²²O in the d5/2–s1/2–d3/2 shell model with pairing and quadrupole forces

²²O is modelled as six neutrons outside an inert ¹⁶O core, in the finite basis of the orbits 0d5/2, 1s1/2 and 0d3/2 at ε = 0, 0.9 and 5.1 MeV. They interact only through pairing of time-reversed states, with G = 0.8 MeV (so that a J = 0 pair in one orbit gains (j + ½)G), and the force −0.2 MeV·(r₁r₂/b²)² P₂(cos θ₁₂) between distinct nucleons, for oscillator orbitals of length b. Bound the ground-state energy E, the lowest of 142 levels.

After allowing for any numerical error, bounds are rounded outwards (lower ones down, upper ones up). Gaps come from the printed numbers, and each set of other percentages is rounded to sum to 100%, counting any unlisted rest.

Diagonal elements of the interaction V, in MeV:
d5/2–d5/2, J = 0, 2, 4: −2.96, −0.06, 0.28
d5/2–s1/2, J = 2, 3: −0.08, 0.40
d5/2–d3/2, J = 1…4: −0.35, −0.04, 0.40, −0.08
s1/2–s1/2, J = 0: −0.80
s1/2–d3/2, J = 1, 2: 0.40, 0.08
d3/2–d3/2, J = 0, 2: −2.09, 0.29
Between J = 0 pairs in d5/2, s1/2, d3/2, V ≈ [−2.96, −2.08, −2.13; −2.08, −0.80, −1.70; −2.13, −1.70, −2.09].

Average over all determinants of (d5/2)⁶. Pair counts times means of the unrounded V are 15·(−0.048) for d5/2–d5/2. With Σε = 0, this centroid, which E can't exceed, is about −0.72.

H is the sum over 15 pairs of V + (ε₁ + ε₂)/5, whose lowest eigenvalues are at least −5.473 (J = 0), −0.554 (J = 2), 0.155 (J = 2) and 0.201 (J = 4). So E ≥ 15·(−5.473) ≥ −82.10. By Yang's bound one pair state holds at most 6·8/(2·12) = 2 pairs, so filling the multiplets gives E ≥ 2·(−5.473) + 10·(−0.554) + 3·0.155 ≥ −16.03.

Minimizing ⟨H⟩ over two-body density matrices that obey necessary conditions gives a lower bound. Coupled to good angular momentum, the matrix has 30 entries. D, Q and G require ⟨O†O⟩ ≥ 0 for O = aa, a†a† and a†a, and T1 and T2 require ⟨O†O + OO†⟩ ≥ 0 for a†a†a† and a†a†a, in blocks labelled by the rank of O. Where a row's optimum clearly violates a block not yet imposed, one is named.
conditions | blocks, largest size | E ≥ | gap | violated eigenvalue | time
D | 5, 5 | −82.083 | 2229% | G(1): −2.6 | 20 ms
DQ | 10, 5 | −79.651 | 2160% | G(1): −2.0 | 20 ms
DG | 11, 8 | −4.406 | 5.5% | T2(3/2): −0.045 | 70 ms
DQG | 16, 8 | −4.406 | 5.5% | T2(3/2): −0.045 | 60 ms
+T1 | 22, 10 | −4.341 | 3.7% | T2(1/2): −0.0090 | 90 ms
+T2 | 29, 32 | −4.242 | 0.83% | – | 0.2 s
From above, Hartree–Fock (70 ms) gives −0.719, seniority 0 (6 states, 3 ms) gives −4.140 and diagonalization (142 states, 20 ms) gives −4.213. So −4.242 ≤ E ≤ −4.213 MeV, with the lower bound from the +T2 row, whose own certificate isn't printed. Gaps to that upper bound are shares of 3.493 MeV, the trial state's gain below the centroid.

In the trial state, the DQG certificate's squares make up its gap of 0.193 MeV (G 94%, D 6%). Of its 6 G blocks, these matter most. Listed, from unrounded values, are the lowest eigenvalue at the DQ optimum, the MeV lost if the block is dropped, its squares' value in the trial state, and the main transitions in its leading square.
block | eigenvalue | loss | value | transitions
(1) | −2.00 | 1.7 | 0.04 | 59% d5/2→d5/2, 31% d3/2→d3/2, 5% d3/2→d5/2
(3) | −2.00 | 0.37 | 0.04 | 32% d3/2→d3/2, 30% d5/2→d5/2, 25% s1/2→d5/2
(2) | −2.00 | 0.21 | 0.11 | 88% d3/2→d5/2, 6% d5/2→d3/2

The orbits' occupations (uncertified), and the number of pairs in the fullest J = 0 state, with I the total spin:
optimum | d5/2 | s1/2 | d3/2 | pairs | ⟨I²⟩
DQ | 3.00 | 1.00 | 2.00 | 15.00 | −138.0
DQG | 4.55 | 1.02 | 0.43 | 1.63 | 0.0
+T1 | 4.60 | 1.02 | 0.38 | 1.62 | 0.0
+T2 | 4.62 | 1.02 | 0.35 | 1.60 | 0.01
Hartree–Fock | 6.00 | 0 | 0 | 1.00 | 0
seniority 0 | 4.66 | 1.00 | 0.33 | 1.61 | 0
diagonalization | 4.63 | 1.02 | 0.35 | 1.60 | 0

With ⟨H⟩ ≤ −4.21 added, the last rung proves that the lowest state has, on average, 4.45 to 4.81 nucleons in d5/2, 0.86 to 1.17 in s1/2 and 0.26 to 0.46 in d3/2. So d5/2 holds at least 1.19 fewer than the 6 of simple filling.